Weighted clusters for the spin-1/2 Heisenberg model on the line graph of the CdSO₄ net, J = (1, 1, 1)

Spins 1/2 sit on the infinite line graph of the CdSO₄ net (a site on each of its bonds, with two sites joined if those bonds meet). Its 3D cell has four sites (A1, A2, B1, B2), and B1(−1,0,0) is B1 shifted by (−1,0,0) cells. Each cell's twelve bonds form three symmetry classes:
class 1, J₁ = 1: A1–B1, A1–B1(−1,0,0), A1–B2(0,0,−1), A1–B2(−1,0,−1), A2–B1, A2–B1(0,1,0), A2–B2, A2–B2(0,1,0) (making a connected net)
class 2, J₂ = 1: A1–A1(1,0,0), A2–A2(0,1,0) (making chains)
class 3, J₃ = 1: B1–B2, B1–B2(0,0,−1) (making chains)
H = Σ J Sᵢ·Sⱼ counts each bond once, with ħ = 1. Bound the ground-state energy per site, e.

Bounds are rounded outwards (lower ones down, upper ones up). Gaps and percentages come from the printed numbers.

Let c₁, c₂, c₃ be the means of ⟨S·S⟩ over each class. Then e = 2c₁ + 0.5 c₂ + 0.5 c₃. Adding angular momenta shows 2c₁ + c₂ ≥ −3/4 on a triangle (A1, B1, A1(1,0,0)) and 2c₁ + c₃ ≥ −3/4 on a triangle (A2, B1, B2). Multiplying by 0.5 and 0.5 and summing gives e ≥ −0.7500.

Any state bounds e from above. These repeat a unit along the given cell vectors, perhaps with commuting or disjoint gates on top, so that interval arithmetic can evaluate them on the infinite lattice.
optimized unit | repeated by | e ≤
four unentangled spins | (1,0,0) (0,1,0) (0,0,1) | −0.25 + 10⁻⁶
four spins with 12 commuting gates exp(−iθSᶻSᶻ), one a bond, in local axes | (1,0,0) (0,1,0) (0,0,1) | −0.4331
one 16-site cluster | (1,1,0) (1,−1,1) (1,−1,−1) | −0.4045
one 16-site cluster joined by three 4-site gates | (1,1,0) (1,−1,1) (1,−1,−1) | −0.4641

For Anderson's cluster bound, spread one cell's total couplings, 8 for c₁, 2 for c₂ and 2 for c₃, over the matching terms in a cluster, to make an operator W. Averaged over its symmetry copies, ⟨W⟩ = 4e in the ground state, so e ≥ λ/4 for its lowest eigenvalue λ. The weights can be tuned, and other terms added with weights that cancel over equivalent places, since neither changes that average. These are six of 50 clusters tried with tuned weights, each the best trade-off of bound and simplicity in its size range, except V, picked as a weaker contrast:
I, a class-1 bond with four of its eight neighbours: A1, B1, B2, A2, A2(0,−1,0), B2(0,0,−1)
II, a class-1 bond with six of its eight neighbours: A1, B1, A1(1,0,0), B2(0,0,−1), B2, A2, A2(0,−1,0), A1(−1,0,0)
III, A1 with its six neighbours and three further sites: A1, B1(−1,0,0), B2(−1,0,−1), A1(−1,0,0), B1, B2(0,0,−1), A1(1,0,0), B1(−1,0,−1), A2(−1,0,−1), A2(−1,−1,−1)
IV, a class-1 bond with its eight neighbours and three further sites: A1, B1, A1(1,0,0), B2(0,0,−1), B1(−1,0,0), B2(−1,0,−1), A1(−1,0,0), B2, A2, A2(0,−1,0), B1(−1,0,−1), A2(−1,0,−1), A2(−1,−1,−1)
V, B1 with its six neighbours and six further sites: B1, B2, B2(0,0,−1), B1(0,0,1), B1(0,0,−1), A1, A2, A1(1,0,0), A2(0,−1,0), A1(0,0,1), A2(0,0,−1), A1(1,0,1), A2(0,−1,−1)
VI, a triangle with its ten neighbours and three further sites: A2, B1, B2, A2(0,−1,0), A2(0,1,0), A2(0,2,0), B1(0,1,0), B2(0,1,0), B1(0,0,1), B2(0,0,−1), A1, A1(1,0,0), A1(0,0,1), A1(1,0,1), B1(0,2,0), B2(0,2,0)

The table has certified lower bounds on e, with the number of free weights in brackets. The gap is from a row's best bound to the best trial state's energy, relative to that energy's magnitude, 0.4641.
cluster | sites | bonds by class | equal weights | tuned weights | added pair terms | added four-site terms | gap | seconds
I | 6 | 6+1+2 | −0.8169 | −0.6837 (4) | −0.6730 (5) | −0.6261 (11) | 35% | 0.1
II | 8 | 8+3+2 | −0.7515 | −0.5979 (8) | −0.5973 (12) | −0.5960 (59) | 28% | 0.5
III | 10 | 12+3+3 | −0.6444 | −0.5625 (13) | −0.5623 (21) | −0.5620 (134) | 21% | 4
IV | 13 | 16+4+4 | −0.6160 | −0.5570 (7) | −0.5565 (12) | not run | 20% | 2
V | 13 | 16+4+4 | −0.6160 | −0.6086 (5) | −0.6086 (10) | −0.6086 (119) | 31% | 1
VI | 16 | 20+5+5 | −0.6256 | −0.5520 (13) | −0.5515 (23) | not run | 19% | 33
On VI, tuned weights close 46% of the gap from −0.6256 and added pair terms 0.31%. The 10 sites of III beat the 13 of V by 0.0466.

Number the sites of VI from 1 to 16. Each row's terms share its weight evenly.
for | terms | equal weight | mean in a ground state of that W | tuned weight
c₁ | 1–2, 1–3 | 0.8 | −0.002 | 1.789
c₁ | 1–7, 1–8 | 0.8 | 0.000 | 0.975
c₁ | 2–4, 3–4 | 0.8 | −0.033 | 1.208
c₁ | 2–11, 2–12, 3–13, 3–14 | 1.6 | −0.224 | 1.453
c₁ | 5–7, 5–8 | 0.8 | 0.000 | 1.022
c₁ | 5–15, 5–16 | 0.8 | −0.183 | 0.821
c₁ | 6–15, 6–16 | 0.8 | −0.214 | 0.266
c₁ | 9–13, 9–14, 10–11, 10–12 | 1.6 | −0.246 | 0.466
c₂ | 1–4 | 0.4 | −0.644 | 0.553
c₂ | 1–5 | 0.4 | −0.302 | 0.803
c₂ | 5–6 | 0.4 | −0.277 | 0.411
c₂ | 11–12, 13–14 | 0.8 | −0.259 | 0.233
c₃ | 2–3 | 0.4 | −0.229 | 0.863
c₃ | 2–10, 3–9 | 0.8 | −0.236 | 0.727
c₃ | 7–8 | 0.4 | −0.750 | 0.277
c₃ | 15–16 | 0.4 | −0.323 | 0.133
Equal weights let c₁ be −0.246 on 9–13 but 0.000 on the equivalent 1–7. Tuning gives these two terms the weights 0.12 and 0.49, and both means become −0.179 in a mixture of the tuned W's lowest states. For total Sᶻ = 0, 1, 2, 3, 4, W's lowest levels are −2.2083, −2.2082, −2.2074, −2.1874, −2.1810, and no other sector goes below the least of them. With these rounded weights, interval Cholesky factorization proves W ≥ −2.2084, so e ≥ −0.5521. The table's −0.5520 comes from a separate certificate, with the weights tuned to seven decimals.

That optimum still tells apart operators that the lattice makes equivalent. Added terms equalize the set below, the best of up to four tried, using two of the ten further free weights.
added terms | mean beforehand | weight
S·S on 1–9, 1–10 | 0.013 | −0.0411
S·S on 2–13, 2–14, 3–11, 3–12 | 0.037 | 0.0654
S·S on 4–9, 4–10 | 0.006 | −0.0243
The 16 earlier weights are now 1.7909, 0.9881, 1.2023, 1.4466, 1.0267, 0.8222, 0.2635, 0.4597, 0.5687, 0.8082, 0.4079, 0.2152, 0.8596, 0.7262, 0.2805, 0.1337. With this rounding, W ≥ −2.2063, so e ≥ −0.5516, a gain of 0.0005. The table's −0.5515 comes from a separate certificate, with all 23 free weights tuned to seven decimals.

The best lower bound is the table's entry for VI with added pair terms, whose certificate isn't printed. So −0.5515 ≤ e ≤ −0.4641, which is 0.2141 to 0.3015 below the unentangled state's −0.25. Diagonalizing 20 sites with periods (2,−1,0) (1,2,0) (1,0,1) gives an uncertified −0.5147.
uncertified mean | optimum of cluster VI | best trial state | difference × coefficient in e
c₁ | −0.1804 | −0.1352 | 0.0904
c₂ | −0.1847 | −0.1926 | −0.0040
c₃ | −0.1966 | −0.1951 | 0.0008
The last column adds up to 0.0872, which differs from cluster VI's gap of 0.0874 owing to rounding.

Retuning cluster IV, without added terms, at other values of J₂ gives these bounds, beside its uncertified means:
J₂ | e ≥ | c₁ | c₂ | c₃
0.25 | −0.5919 | −0.34 | 0.20 | 0.13
0.5 | −0.5677 | −0.34 | 0.18 | 0.12
0.75 | −0.5494 | −0.30 | 0.07 | 0.06
1.25 | −0.6009 | −0.07 | −0.41 | −0.41
1.5 | −0.6551 | −0.05 | −0.45 | −0.45
2 | −0.7716 | −0.03 | −0.48 | −0.48
Used as a trial state at another J₂, the original ground state has energy e + (0.5 c₂)(J₂ − 1), which can't be below that row's bound. Since e ≤ −0.4641, J₂ = 2 gives c₂ ≥ (−0.7716 + 0.4641)/0.5 ≥ −0.615.